Proving the ground-state spin of a seven-site cluster with 12 bonds as a site energy varies

The seven sites have one orbital each, and the 12 bonds are 1–2–3–4, 1–4, 1–5, 1–6, 1–7, 2–4, 2–5, 2–7, 3–5 and 3–6. The Hamiltonian is H = −t Σ hᵢⱼ + U Σ nᵢ↑nᵢ↓, where hᵢⱼ = Σσ (c†ᵢσ cⱼσ + h.c.) hops along a bond. Here t = 1 and U = 8, so energies are in units of t.

Let H(λ) be this Hamiltonian with the energy of site 3 lowered by λ. E(S) is the finite model's lowest energy with eight electrons and total spin S. Which spin is lowest at each point of 1 ≤ λ ≤ 4?

Lower bounds are rounded down, intervals where the spin is proved are rounded inwards, and those that contain a crossing outwards. Percentages come from the printed intervals.

Values on a grid prove nothing in between, but each E is a minimum of functions linear in λ, and so is concave. It therefore lies above the chord through any two lower bounds, between their points, and below the straight line ⟨H(λ)⟩ of any one trial state, whose slope is that state's occupation of the shifted sites, with a minus sign. The lower bounds below come from verified Cholesky factorizations (the numbers of multiplets are 490 for S = 0 and 588 for S = 1; 1.3 s in all), and the lines from the lowest state at each point, rounded upwards.

λ | E(0) ≥ | line above E(0) | E(1) ≥ | line above E(1) | other spins ≥
1 | 2.1014 | 3.3935 − 1.292λ | 2.1621 | 3.508 − 1.3458λ | 2.5216
1.6 | 1.2928 | 3.5424 − 1.4059λ | 1.3134 | 3.6872 − 1.4835λ | 1.6561
1.85 | 0.9350 | 3.6303 − 1.4568λ | 0.9355 | 3.7824 − 1.5388λ | 1.2741
2 | 0.7141 | 3.6892 − 1.4874λ | 0.7023 | 3.8428 − 1.5701λ | 1.0394
2.5 | −0.0544 | 3.9079 − 1.5848λ | −0.1068 | 4.0508 − 1.6629λ | 0.2304
4 | −2.6011 | 4.545 − 1.7864λ | −2.7476 | 4.5899 − 1.8343λ | −2.3802

The lines above E(1) from λ = 2.5 and 4 meet at λ ≈ 3.14527, at a height of −1.1795. The nearest rival chord, under E(0), is at −1.1499 there and clears both ends too, so S = 1 on that whole interval. Between λ = 1.6 and 1.85, the chord under E(1) minus the line 3.5424 − 1.4059λ above E(0) goes from 0.02044 to −0.005985, which gives S = 0 from 1.6 up to 1.793. Between λ = 2 and 1.85, the chord under E(0) minus the line 3.8428 − 1.5701λ above E(1) goes from 0.0115 to −0.003115, which gives S = 1 from 2 down to 1.882. The points were chosen one at a time, each near the middle of a long stretch that was still open. Using every interval's chords and the lines from its two ends, they decide this much:

point added | proved | share of the range left open
1 and 4 | S = 0 on (1, 1.17); S = 1 on (3.46, 4) | 76%
2 | S = 0 on (1, 1.36); S = 1 on (1.94, 2.13) and (3.18, 4) | 54%
2.5 | S = 0 on (1, 1.36); S = 1 on (1.94, 4) | 19%
1.6 | S = 0 on (1, 1.76); S = 1 on (1.91, 4) | 5.0%
1.85 | S = 0 on (1, 1.8528); S = 1 on (1.8594, 4) | 0.22%

The singlet and the triplet cross somewhere in 1.8528 ≤ λ ≤ 1.8594. At λ = 1.85 their lines' slopes are −1.4568 and −1.5388, so raising λ favours the triplet.